Ground-state bootstrap of a loop of three Josephson junctions

Superconducting islands 1 and 2 and the ground, 0, are joined by the junctions 1–0, 1–2 (two pairs at a time, flux phase π/2) and 2–0 (area 0.5). A junction of the default area, 1, has capacitance C and Josephson energy 4, in units of e²/2C. H = 4nᵀc⁻¹n + V, where c is the capacitance matrix in units of C, nⱼ = −i ∂/∂φⱼ counts Cooper pairs, with no cut-off, and
  V = −4 cos φ₁ − 2 cos φ₂ + 4 sin(2φ₁ − 2φ₂).
Bound the ground energy E₀ on both sides.

Bounds are rounded outwards (lower ones down, upper ones up). Gaps and growth factors come from the printed numbers.

Here c = [2, −1; −1, 1.5], so the charging energy is 3n₁² + 4n₁n₂ + 4n₂². For an angle θ, write i[H, θ] = 2κm with [θ, m] = i, and V′ = i[m, V]. The stationarity of m sin tθ is the recursion 2κt⟨m cos tθ m⟩ = ⟨V′ sin tθ⟩ − ½κt³⟨cos tθ⟩. For instance, at t = 1:
  θ = 2φ₁ − 2φ₂: κ = 12, m = (n₁ − 2n₂)/6, V′ = (2 sin φ₁ − 2 sin φ₂ + 12 cos(2φ₁ − 2φ₂))/3
    ⟨m cos θ m⟩ = (⟨cos(2φ₁ − φ₂)⟩ + ⟨cos(φ₁ − 2φ₂)⟩ − 18⟨cos(2φ₁ − 2φ₂)⟩ − ⟨cos(3φ₁ − 2φ₂)⟩ − ⟨cos(2φ₁ − 3φ₂)⟩ + 6⟨sin(4φ₁ − 4φ₂)⟩)/72
  θ = φ₁: κ = 3, m = (3n₁ + 2n₂)/3, V′ = (12 sin φ₁ + 4 sin φ₂ + 8 cos(2φ₁ − 2φ₂))/3
    ⟨m cos θ m⟩ = (12 − 9⟨cos φ₁⟩ − 12⟨cos 2φ₁⟩ − 4⟨cos(φ₁ + φ₂)⟩ + 4⟨cos(φ₁ − φ₂)⟩ − 8⟨sin(φ₁ − 2φ₂)⟩ + 8⟨sin(3φ₁ − 2φ₂)⟩)/36
  θ = φ₂: κ = 4, m = 0.5n₁ + n₂, V′ = 2 sin φ₁ + 2 sin φ₂ − 4 cos(2φ₁ − 2φ₂)
    ⟨m cos θ m⟩ = 0.125 − 0.25⟨cos φ₂⟩ − 0.125⟨cos(φ₁ + φ₂)⟩ + 0.125⟨cos(φ₁ − φ₂)⟩ − 0.125⟨cos 2φ₂⟩ − 0.25⟨sin(2φ₁ − φ₂)⟩ + 0.25⟨sin(2φ₁ − 3φ₂)⟩

For a real periodic F, H is the local energy ε = (H exp F)/exp F plus a positive form in the operators ∂ⱼ − ∂ⱼF. Take
  F = 0.64 cos φ₁ + 0.32 cos φ₂ − 0.25 sin(2φ₁ − 2φ₂)
  ∂₁F = −0.64 sin φ₁ − 0.5 cos(2φ₁ − 2φ₂)
  ∂₂F = −0.32 sin φ₂ + 0.5 cos(2φ₁ − 2φ₂)
  ε = −1.1942 − 2.08 cos φ₁ − 0.72 cos φ₂ + 0.6144 cos 2φ₁ + 0.4096 cos(φ₁ + φ₂) − 0.4096 cos(φ₁ − φ₂) + 0.2048 cos 2φ₂ + 0.32 sin(2φ₁ − φ₂) + 0.32 sin(φ₁ − 2φ₂) + sin(2φ₁ − 2φ₂) − 0.32 sin(3φ₁ − 2φ₂) − 0.32 sin(2φ₁ − 3φ₂) − 0.375 cos(4φ₁ − 4φ₂)
A sum of squares proves ε ≥ −4.3, so E₀ ≥ −4.3.

At level L, an operator O combines products of up to L of V's exponentials, and of up to L − 1 with one nⱼ. Every state has ⟨O†O⟩ ≥ 0, and the ground state is stationary and has ⟨O†[H, O]⟩ ≥ 0 too. The least and greatest ⟨H⟩ that they allow bound E₀, by exactly checked semidefinite duals. The gap is from the lower bound to the best trial energy, relative to the energy gained from V, −E₀ ≈ 3.07.

L | operators | lower, from ⟨O†O⟩ alone | lower | upper | gap | seconds
1 | 9 | −4.46 | −3.97 | none | 0.29 | 0.06
2 | 39 | −3.126 | −3.082 | −0.37 | 0.0049 | 2

Trial states give E₀ ≤ −2.27 (a product state) and E₀ ≤ −3.067 (all |nⱼ| ≤ 15). With constraints left out at level 2:

restriction | lower | distance from the best trial energy grows by
only multiples of one term's angle | −3.162 | ×6.3
⟨O†[H, O]⟩ ≥ 0 only at level 1, stationarity kept | −3.117 | ×3.3
no product of two exponentials | −3.27 | ×14
no new operator uses 2φ₁ − 2φ₂ | −3.24 | ×12
no new operator uses φ₁ | −3.24 | ×12

The constraints bound other means too. The last two columns are uncertified.

mean of | certified at level 2, with ⟨H⟩ ≤ the trial energy | an optimum of ⟨O†O⟩ ≥ 0 at level 1 | product state
cos φ₁ | [0.685, 0.715] | 0.73 | 0.69
sin(2φ₁ − 2φ₂) | [−0.392, −0.339] | −0.49 | −0.023
cos φ₂ | [0.490, 0.564] | 0.68 | 0.43
n₁² | [0.561, 0.656] | 0.46 | 0.33
n₁n₂ | [−0.358, −0.269] | −0.24 | 0 within 10⁻⁴
cos(2φ₁ − 2φ₂) | [0.040, 0.063] | 0 within 10⁻⁴ | 0.019
n₂² | [0.36, 0.48] | 0.34 | 0.11

Second-order perturbation theory gives −3.833, which is provably too low. The harmonic approximation min V + ½Σω, with min V ≈ −9.626 and ω ≈ 5.49, 10.13, gives −1.816, which is provably too high.